Spin conditions in density-matrix bounds: HNS⁻, (5e, 5o)

The model geometry is Cs, with these bond lengths in Å: N–S 1.69; N–H 1.04. Angle: H–N–S 104°. H is the Coulomb Hamiltonian of 5 electrons in the 5 natural orbitals of a ²A″ CASSCF/cc-pVDZ solution, with 10 inner orbitals (8 a′, 2 a″) kept full. This finite model is defined by its integrals in double precision, and its lower bounds say nothing about the continuum.

Orbitals (Cs labels; main atomic weights):
1 (a′): σ(N–H); N 2p 54%, H 1s 31%
2 (a′): σ(N–S); N 2p 53%, S 3p 35%
3 (a″): π*(N–S); N 2p 80%, S 3p 18%
4 (a′): σ*(N–S, N–H); S 3p 32%, N 2p 22%, H 1s 19%
5 (a′): σ*(N–S, N–H); N 2p 39%, H 1s 36%

The determinant Φ with occupations |22100⟩ and unpaired spins up lies at −452.5028 hartree. E is H's lowest doublet eigenvalue, in millihartree (mEh) from there, and −E will be called the correlation energy. How much does each way of imposing the spin tighten the lower bound, and can the bounds order the doublet and the quartet of this H?

Energy bounds are rounded outwards (lower ones down, upper ones up). The gaps and percentages that follow come from the printed numbers.

⟨H⟩ is linear in the one- and two-electron density matrices (the moments), so its minimum under conditions that every state obeys is a lower bound, here certified in interval arithmetic. The minimizing moments are called the optimum. With annihilators a, occupations n = a†a and their total N, ⟨B†B⟩ ≥ 0 for any linear combination B of monomials aa (D), a†a† (Q) or a†a (G). For aaa (T1) or a†aa (T2), the three-electron terms cancel in ⟨B†B + BB†⟩ ≥ 0. T2′ is ⟨B†B + CC†⟩ ≥ 0, where C is of type a†aa and B adds single annihilators to it.

Full CI (35 ²A″ functions) gives a state Ψ with the leading weights |22100⟩ 0.972, |11111⟩ 0.0053, |02120⟩ 0.0041, |20102⟩ 0.0040, |02111⟩ 0.0026, |20120⟩ 0.0026 and occupations 1.973, 1.972, 1.000, 0.028, 0.026. Ψ proves E ≤ −48.307 and is numerically exact, so a lower bound's gap to that is its own slack. The lowest quartet (⁴A″, led by |21110⟩ 0.580, |21101⟩ 0.342) is at most 507.226 and the lowest sextet (⁶A″, led by |11111⟩ 1.00) is at most 1129.5.

With only ⟨X(N − 5)⟩ = 0, for X = 1 or a†a, every spin is admitted. ⟨X(S_z − 1/2)⟩ = 0 admits every S ≥ 1/2. ⟨S²⟩ = 3/4 can also be put on spin-averaged moments. One can also fix ⟨S²⟩ together with any S_z of the doublet. In the top component, S_z = 1/2, which is Ψ's and has 3 ↑ and 2 ↓ electrons, ⟨S₋S₊⟩ = 3/4 − 1/2×3/2 = 0, so ⟨XS₊⟩ = 0 as well.

Lower bounds on E, with gaps over the correlation energy:
imposed | moments | DQG | DQG+T1 | DQG+T1+T2′ | seconds | ⟨S²⟩ at DQG
no spin | 118 | −53.42 (11%) | −49.009 (1.5%) | −48.414 (0.22%) | 0.1/0.2/0.5 | 0.75
S², averaged | 118 | −53.41 (11%) | −48.786 (0.99%) | −48.410 (0.21%) | 0.1/0.2/0.5 | 0.75
S_z = 1/2 alone | 273 | −49.768 (3.0%) | −48.554 (0.51%) | −48.361 (0.11%) | 0.2/0.4/1.5 | 0.75
S², S_z = 1/2, S₊ | 273 | −49.753 (3.0%) | −48.553 (0.51%) | −48.357 (0.10%) | 0.2/0.4/1.3 | 0.75

The top component closes 72% of the averaged DQG gap.

Even in the top component, the DQG optimum violates T1, for example on orbitals 2 [σ(N–S)] and 4, 5 [σ*(N–S, N–H)]. Take B₁ = a₅↑a₄↓a₂↓ and B₂ = a₅↓a₅↑a₂↓ (braces are anticommutators).
rounded mean of | Ψ | DQG
{B₁†, B₁} = n₂↓n₄↓n₅↑ + (1−n₂↓)(1−n₄↓)(1−n₅↑) = 1 − n₂↓ − n₄↓ − n₅↑ + n₂↓n₄↓ + n₂↓n₅↑ + n₄↓n₅↑ | 0.0064 | 0.0049
{B₂†, B₂} = n₂↓n₅↑n₅↓ + (1−n₂↓)(1−n₅↑)(1−n₅↓) | 0.0058 | 0.0035
{B₁†, B₂} = −[n₂↓n₅↑ − (1−n₂↓)(1−n₅↑)]a†₄↓a₅↓ = (1 − n₂↓ − n₅↑)a†₄↓a₅↓ | −0.0054 | −0.0053
In the last column the cross term's size exceeds the Cauchy–Schwarz limit √(0.0049×0.0035) = 0.0041. For B = B₁ + B₂, ⟨B†B + BB†⟩ = 0.0049 + 0.0035 − 2×0.0053 = −0.0022, against 0.0014 in Ψ. Alone, this 2×2 block gives E ≥ −49.712, closing 2.8% of the gap.

There too, the DQG optimum violates T2, for example on orbitals 1 [σ(N–H)], 2 [σ(N–S)] and 4, 5 [σ*(N–S, N–H)]. Take B₁ = a†₅↑a₄↓a₂↓, B₂ = a†₅↑a₄↓a₁↓ and B₃ = a†₁↑a₂↓a₁↓.
rounded mean of | Ψ | DQG
{B₁†, B₁} = n₂↓n₄↓(1−n₅↑) + (1−n₂↓)(1−n₄↓)n₅↑ = n₅↑ + n₂↓n₄↓ − n₂↓n₅↑ − n₄↓n₅↑ | 0.0102 | 0.0111
{B₂†, B₂} = n₁↓n₄↓(1−n₅↑) + (1−n₁↓)(1−n₄↓)n₅↑ | 0.0057 | 0.0041
{B₃†, B₃} = (1−n₁↑)n₁↓n₂↓ + n₁↑(1−n₁↓)(1−n₂↓) | 0.0015 | 0.0015
{B₁†, B₂} = [n₄↓(1−n₅↑) − (1−n₄↓)n₅↑]a†₂↓a₁↓ = (n₄↓ − n₅↑)a†₂↓a₁↓ | −0.0061 | −0.0067
{B₁†, B₃} = −[n₂↓ + (1−n₂↓)]a†₁↑a†₄↓a₅↑a₁↓ = −a†₁↑a†₄↓a₅↑a₁↓ | 0.0012 | 0.0010
{B₂†, B₃} = [n₁↓ + (1−n₁↓)]a†₁↑a†₄↓a₅↑a₂↓ = a†₁↑a†₄↓a₅↑a₂↓ | −0.0022 | −0.0027
For B = B₁ + 2B₂ + 2B₃, the last column gives ⟨B†B + BB†⟩ = 0.0111 + 4×0.0041 + 4×0.0015 − 4×0.0067 + 4×0.0010 − 8×0.0027 = −0.0109, against 0.0018 in Ψ. Alone, this 3×3 block gives E ≥ −49.709, closing 3.0% of the gap.

With averaged moments, the DQG optimum violates T1, for example on orbitals 1 [σ(N–H)], 2 [σ(N–S)] and 4 [σ*(N–S, N–H)]. Take B₁ = a₄↑a₁↓a₁↑ and B₂ = a₄↑a₂↓a₁↑.
rounded mean of | averaged Ψ | DQG
{B₁†, B₁} = n₁↑n₁↓n₄↑ + (1−n₁↑)(1−n₁↓)(1−n₄↑) = 1 − n₁↑ − n₁↓ − n₄↑ + n₁↑n₁↓ + n₁↑n₄↑ + n₁↓n₄↑ | 0.0068 | 0.0067
{B₂†, B₂} = n₁↑n₂↓n₄↑ + (1−n₁↑)(1−n₂↓)(1−n₄↑) | 0.0025 | 0.0020
{B₁†, B₂} = [n₁↑n₄↑ − (1−n₁↑)(1−n₄↑)]a†₁↓a₂↓ = −(1 − n₁↑ − n₄↑)a†₁↓a₂↓ | −0.0038 | −0.0061
In the last column the cross term's size exceeds the Cauchy–Schwarz limit √(0.0067×0.0020) = 0.0037. For B = B₁ + B₂, ⟨B†B + BB†⟩ = 0.0067 + 0.0020 − 2×0.0061 = −0.0035, against 0.0017 in the averaged Ψ.

The quartet is bounded with averaged moments and ⟨S²⟩ = 15/4. With the top component's bounds and the two trial energies, that encloses its height above the doublet.
conditions | quartet ≥ | at least | at most
DQG | 380.2 | 380.2 − (−48.307) = 428.507 | 507.226 − (−49.753) = 556.979
DQG+T1 | 392.7 | 392.7 − (−48.307) = 441.007 | 507.226 − (−48.553) = 555.779
DQG+T1+T2′ | 392.8 | 392.8 − (−48.307) = 441.107 | 507.226 − (−48.357) = 555.583
DQG proves that the doublet is the lower of the two in these orbitals, and the last rung pins the splitting to a width of 114.476, or 21% of the trial energies' difference.